H at the tip of a cone: a lower bound from the local energy, built term by term

An electron moves at distance r from a nucleus of charge 1 fixed at the origin. A hard wall confines it to z ≥ 0.2r. E is the ground-state energy. In atomic units
  H = −∇²/2 + V, with V = −1/r.
A large variational calculation gives E ≈ −0.100548 (computed), and the continuum starts at 0. The task is to prove a lower bound without a basis set.

The configurations are |z| ≤ r with z ≥ 0.2r. The lowest state is unique and has no nodes, so it is a function of r and z. With Δ = ∇²,
  |∇r|² = 1, |∇z|² = 1, ∇r·∇z = z/r, Δr = 2/r, Δz = 0.

The local energy of φ = exp(−S) is
  W = Hφ/φ = V + ΔS/2 − |∇S|²/2.
For any state ψ of this form, integration by parts gives ⟨ψ|H − W|ψ⟩ = ∫|∇ψ − ψ∇φ/φ|²/2 ≥ 0, so E ≥ inf W (Barta's inequality). Here S must be finite inside the region. It may have cusps, but no kink across a surface, which would add a delta function to W. W is concave in the coefficients of S, so optimizing them is a convex problem with one constraint for each configuration, and only a few constraints are active. Adding a multiple of f to S changes W at the rate Δf/2 − ∇S·∇f. It can raise the best bound by at most its coefficient times the sum of these rates, weighted by the active constraints' Lagrange multipliers. Limits are for ε → 0⁺. Where W diverges, the constraint is that its leading coefficient is not negative, and the rates are those of that coefficient. The rates use the printed coefficients. Multipliers and optimized values are only computed. The multipliers add up to 1, apart from those where W diverges, and negligible ones are left out. “Proved” means that W ≥ the bound, with its denominators cleared, was verified rigorously for all configurations by Bernstein subdivision. Proved bounds are rounded down, and the gaps and their percentages come from the bounds and E as printed.

Start with S = αr + β ln(r) + γ ln(z − 0.2r), for which
  W = β/(2r²) + (α − 1)/r − γ/(5r(z − 0.2r)) − (25γ² + 26γ)/(50(z − 0.2r)²) + γz/(5r(z − 0.2r)²) − (β/r + α − 0.2γ/(z − 0.2r))²/2 − γz(β/r + α − 0.2γ/(z − 0.2r))/(r(z − 0.2r)).
With γ = −1, β = −0.158 and α = 0.463, E ≥ −0.1076 is proved, which leaves a gap of 0.0071 to the computed E.
At the optimum, the active constraints are:
  (1) r = 3.6, z = 3.6 (along +z): multiplier 0.77
  (2) r = 1/ε, z = 0.2/ε + 4 (far away, at the wall, at 78° to +z): W → −0.5α² − 0.03γ² − 0.03γ, multiplier 0.23
  (3) r = 10, z = 2 + ε (at the wall, at 78° to +z): ε²W → −0.48γ² − 0.48γ, multiplier 0.14
  (4) r = ε, z = ε (at the origin, along +z): ε²W → −β²/2 − βγ − γ²/2 + β/2 − 3γ/4, multiplier 0.00035
Constraint (1) lies on z = r, where
  W = (2β − 3γ)/(4r²) + (α − 1)/r − (β/r + γ/r + α)²/2.

Each new term comes from a scan of simple ones, with constants sized from the variational wave function. Every candidate in turn is added, with all the coefficients roughly optimized, and one is picked by how much of the gap it closes, with a penalty for a long Δf. The other candidates shown are sampled afterwards, favouring those that gain, but leaving out any that beat it or nearly tie. Pairs of the candidates shown are tried too, though some may be skipped. A pair is kept only if it looks clearly better than those tried that include the term picked and have no tiny coefficient. The search also tries dropping a term that it added earlier, or changing any constant in it. These tries are reported only when they are adopted.

Round 1. About 55 candidates are tried for a term δf, including these:
  f = z²/r², Δf = 2/r² − 6z²/r⁴.
  f = z/r, Δf = −2z/r³.
  f = z³/(2 + r)², Δf = 6z/(2 + r)² − 16z³/(r(2 + r)³) + 6z³/(2 + r)⁴.
  f = ln(10 + z²), Δf = 2/(10 + z²) − 4z²/(10 + z²)².
  f = z/(5 + r)², Δf = 6z/(5 + r)⁴ − 8z/(r(5 + r)³).
With all the coefficients optimized again:
  f | rates at (1), (2), (3), (4) | weighted sum | best δ | bound
  z²/r² | −0.15, 0, 0, −2 | −0.12 | −0.056 | −0.1028
  z/r | −0.077, 0, 0, −1 | −0.060 | −0.12 | −0.1014
  z³/(2 + r)² | −0.20, 0.025, 0, 0 | −0.15 | −0.014 | −0.1060
  ln(10 + z²) | −0.050, 0, 0, 0 | −0.039 | −0.042 | −0.1063
  z/(5 + r)² | −0.0046, 0, 0, 0 | −0.0035 | −2.5 | −0.1026
Keep z/r, so that S = αr + β ln(r) + γ ln(z − 0.2r) + δz/r.
With δ = −0.12, γ = −1, β = −0.22 and α = 0.4504, E ≥ −0.10144 is proved, which leaves a gap of 0.00089.
At the optimum, the active constraints are:
  (1) r = 5, z = 3.8 (at 41° to +z): multiplier 0.87
  (2) r = 1/ε, z = 0.2/ε + 4 (far away, at the wall, at 78° to +z): W → −0.5α² − 0.03γ² − 0.03γ, multiplier 0.07
  (3) r = 2, z = 1.53 (at 40° to +z): multiplier 0.06
  (4) r = 10, z = 2 + ε (at the wall, at 78° to +z): ε²W → −0.48γ² − 0.48γ, multiplier 0.066
  (5) r = ε, z = 0.77ε (at the origin, at 40° to +z): ε²W → −0.5β² − βγ − 1220γ²/1083 − 1357γδ/1900 − 0.20355δ² + 0.5β − 1600γ/1083 − 0.77δ, multiplier 0.0043
Constraint (2) lies on r = 1/ε, z = 0.2/ε + ℓ for some ℓ, where
  W → −12(γ² + γ)/(25ℓ²) − α²/2.

Round 2. About 50 candidates are tried for a term ηf, including these:
  f = r², Δf = 6. It makes ε²W → −2η² at r = 1/ε, z = 1/ε, so η = 0.
  f = r/(r + z), Δf = 2/(r + z)².
  f = z⁴/r⁴, Δf = 12z²/r⁴ − 20z⁴/r⁶.
  f = z³/(2 + r)³, Δf = 6z/(2 + r)³ − 24z³/(r(2 + r)⁴) + 12z³/(2 + r)⁵.
  f = ln(30 + z²), Δf = 2/(30 + z²) − 4z²/(30 + z²)².
  f = z², Δf = 2. It makes ε²W → −2η² at r = 1/ε, z = 1/ε, so η = 0.
With all the coefficients optimized again:
  f | rates at (1), (2), (3), (4), (5) | weighted sum | best η | bound
  r/(r + z) | 0.0025, 0, 0.017, 0, 0.076 | 0.0035 | 0.24 | −0.10060
  z⁴/r⁴ | 0.062, 0, 0.37, 0, 1.4 | 0.082 | 0.0076 | −0.10094
  z³/(2 + r)³ | 0.013, 0, 0.058, 0, 0 | 0.015 | 0.014 | −0.10131
  ln(30 + z²) | 0.0086, 0, 0.075, 0, 0 | 0.012 | no gain (meaning under about 1% of what is left to gain)
Keep r/(r + z), so that S = αr + β ln(r) + γ ln(z − 0.2r) + δz/r + ηr/(r + z).
With η = 0.24, δ = −0.0655, γ = −0.99709, β = −0.2322 and α = 0.44855, E ≥ −0.100605 is proved, which leaves a gap of 0.000057.
At the optimum, the active constraints are:
  (1) r = 4.6, z = 3.8 (at 34° to +z): multiplier 0.594
  (2) r = 6, z = 5 (at 34° to +z): multiplier 0.38
  (3) r = 4.9, z = 1.8 (at 68° to +z): multiplier 0.02
  (4) r = 1.3, z = 0.5 (at 67° to +z): multiplier 0.005
  (5) r = 1, z = 0.84 (at 33° to +z): multiplier 0.001
  (6) r = ε, z = 0.83ε (at the origin, at 34° to +z): the coefficient of 1/ε² in W, multiplier 0.0093

Round 3. About 50 candidates are tried for a term ζf, including these:
  f = 1/(1 + r − z), Δf = −2/(r(1 + r − z)²) + 4/(1 + r − z)³ − 4z/(r(1 + r − z)³).
  f = z³/r³, Δf = 6z/r³ − 12z³/r⁵.
  f = z⁴/r⁴.
  f = z³/(5 + r)³, Δf = 6z/(5 + r)³ − 24z³/(r(5 + r)⁴) + 12z³/(5 + r)⁵.
  f = z³/(2 + r)³.
With all the coefficients optimized again:
  f | rates at (1), (2), (3), (4), (5), (6) | weighted sum | best ζ | bound
  1/(1 + r − z) | 0.039, 0.032, 0.078, 1.0, −0.26, 0 | 0.042 | 0.00017 | −0.100600
  z³/r³ | 0.010, 0.0033, 0.12, 1.7, 0.020, 0.17 | 0.020 | 0.0030 | −0.100559
  z⁴/r⁴ | 0.032, 0.015, 0.070, 1.0, 0.44, 0.61 | 0.037 | 0.0013 | −0.100564
  z³/(5 + r)³ | 0.0021, −0.0014, 0.015, 0.017, 0.017, 0 | 0.0011 | no gain
  z³/(2 + r)³ | 0.0017, −0.0035, 0.044, 0.11, 0.094, 0 | 0.0012 | no gain
Keep z³/r³, so that S = αr + β ln(r) + γ ln(z − 0.2r) + δz/r + ηr/(r + z) + ζz³/r³.
With ζ = 0.003, η = 0.193, δ = −0.08291, γ = −0.999216, β = −0.23062 and α = 0.44846, E ≥ −0.1005593 is proved, which leaves a gap of 0.000011.

In all, S = 0.44846r − 0.23062 ln(r) − 0.999216 ln(z − 0.2r) − 0.08291z/r + 0.193r/(r + z) + 0.003z³/r³
gives E ≥ −0.1005593. The gap is 0.16% of the first one, and 0.011% of the binding energy. Optimized, all the terms give −0.1005590, and leaving out one that was added earlier would give:
  without z/r: −0.10078
  without r/(r + z): −0.10084